Testing a bound from the variance for a quartic single well

(a) A particle on the line has H = −d²/dx² + V with V = 9x⁴ − x³/2 + 2x (ħ²/2m = 1). E₀ is its lowest energy. The state ψ = φ = e^(−3x²/2) has mean energy η and variance σ². Let C = η − σ. Prove or refute the claim E₀ ≥ C.
(b) A particle on the line has H = −d²/dx² + V with V = 9x⁴ − x³/2 + 9x (ħ²/2m = 1). The state ψ = φ = e^(−5(x + 1/2)²/2) has mean energy η and variance σ². The rest is as in (a).

Bounds are rounded outwards (lower ones down, upper ones up), energy variances are rounded up, and in the proof C is rounded towards E₀. Gaps and percentages come from the rounded numbers as printed.

(a) For ψ = φ = e^(−3x²/2), (H − 2)ψ = (9x⁴ − x³/2 − 9x² + 2x + 1)φ. Averaging over the normalized φ², x is Gaussian with mean 0 and variance 1/6, so ⟨x⟩ = 0, ⟨x²⟩ = 1/6, ⟨x³⟩ = 0, ⟨x⁴⟩ = 1/12, ⟨x⁵⟩ = 0, ⟨x⁶⟩ = 5/72, ⟨x⁷⟩ = 0 and ⟨x⁸⟩ = 35/432. Then
  (ψ, (H − 2)ψ) = ⟨9x⁴ − x³/2 − 9x² + 2x + 1⟩ = 3/4 − 3/2 + 1 = 1/4
  ‖(H − 2)ψ‖² = ⟨81x⁸ − 9x⁷ − 647x⁶/4 + 45x⁵ + 97x⁴ − 37x³ − 14x² + 4x + 1⟩ = 105/16 − 3235/288 + 97/12 − 7/3 + 1 = 599/288
so η = 2 + 1/4 = 9/4 and σ² = 599/288 − (1/4)² = 581/288. So C = 9/4 − √(581/288) = 9/4 − √1162/24 < 0.83. Some point of the spectrum lies within σ of η, but it need not be the lowest.

For real W(x), integrating ‖ψ′ + Wψ‖² by parts gives H = A†A + U, with A = d/dx + W and U = V + W′ − W². As A†A ≥ 0, E₀ ≥ inf U, and a number lies under U if the difference can be written with no negative term. With W = bx + a, U = 9x⁴ − x³/2 − b²x² + (2 − 2ab)x + b − a², and inf U is largest near a = 0.424 and b = 2.20. For W = 2x + 1/2,
  W′ = 2 and W² = 4x² + 2x + 1/4
  U = 9x⁴ − x³/2 − 4x² + 7/4
  U − 6/5 = 9x⁴ − x³/2 − 4x² + 11/20 = (x − 1/2)²[9(x + 17/36)² + 17/144] + x²/8 + 3/160 ≥ 0
so E₀ ≥ 6/5 = 1.2. That exceeds C, so the claim is true here.

Upper bound. The mean energy of any trial state is at least E₀. Take ψ = φ = e^(−3(x + 1/8)²/2), so that ψ′/φ = −3x − 3/8. Averaging over the normalized φ², x is Gaussian with mean −1/8 and variance 1/6, so ⟨x⟩ = −1/8, ⟨x²⟩ = 35/192, ⟨x³⟩ = −33/512 and ⟨x⁴⟩ = 1219/12288. Then
  kinetic = ⟨9x² + 9x/4 + 9/64⟩ = 105/64 − 9/32 + 9/64 = 3/2
  potential = ⟨9x⁴ − x³/2 + 2x⟩ = 3657/4096 + 33/1024 − 1/4 = 2765/4096
and E₀ ≤ 3/2 + 2765/4096 = 8909/4096 < 2.18.

So 1.20 ≤ E₀ ≤ 2.18, a gap of 37% of the zero-point energy (2.66). Numerically (uncertified) E₀ ≈ 2.110. On the same scale the lower bound misses it by 34%, and the upper by 2.6%. C ≈ 0.830 lies below the numerical E₀ by 48% of that scale. The next level is near 7.91, against η ≈ 2.25.

(b) For ψ = φ = e^(−5(x + 1/2)²/2), Hψ = (9x⁴ − x³/2 − 25x² − 16x − 5/4)φ. Averaging over the normalized φ², x is Gaussian with mean −1/2 and variance 1/10, so ⟨x⟩ = −1/2, ⟨x²⟩ = 7/20, ⟨x³⟩ = −11/40, ⟨x⁴⟩ = 97/400, ⟨x⁵⟩ = −37/160, ⟨x⁶⟩ = 379/1600, ⟨x⁷⟩ = −823/3200 and ⟨x⁸⟩ = 9421/32000. Then
  (ψ, Hψ) = ⟨9x⁴ − x³/2 − 25x² − 16x − 5/4⟩ = 873/400 + 11/80 − 35/4 + 8 − 5/4 = 8/25
  ‖Hψ‖² = ⟨81x⁸ − 9x⁷ − 1799x⁶/4 − 263x⁵ + 1237x⁴/2 + 3205x³/4 + 637x²/2 + 40x + 25/16⟩ = 763101/32000 + 7407/3200 − 681821/6400 + 9731/160 + 119989/800 − 7051/32 + 4459/40 − 20 + 25/16 = 50013/16000
so η = 8/25 and σ² = 50013/16000 − (8/25)² < 3.03. Exactly, σ² = 241873/80000, so C = 8/25 − √(241873/80000) < −1.41.

With W = bx² + a, U = (9 − b²)x⁴ − x³/2 − 2abx² + (2b + 9)x − a², and inf U is largest near a = 0.539 and b = −3.00. For W = 3/5 − 14x²/5,
  W′ = −28x/5 and W² = 196x⁴/25 − 84x²/25 + 9/25
  U = 29x⁴/25 − x³/2 + 84x²/25 + 17x/5 − 9/25
  U + 17/15 = 29x⁴/25 − x³/2 + 84x²/25 + 17x/5 + 58/75 = (29/25)(x² − 25x/116 − 1/3)² + (9409/2320)(x + 116/291)² + 83x²/3480 ≥ 0
so E₀ ≥ −17/15 > −1.14. That exceeds C, so the claim is true here. From above, E₀ ≤ η.

So −1.14 ≤ E₀ ≤ 0.32, a gap of 34% of the zero-point energy (4.25). Numerically (uncertified) E₀ ≈ 0.122. On the same scale the lower bound misses it by 30%, and the upper by 4.7%. C ≈ −1.419 lies below the numerical E₀ by 36% of that scale. The next level is near 7.49, against η ≈ 0.320.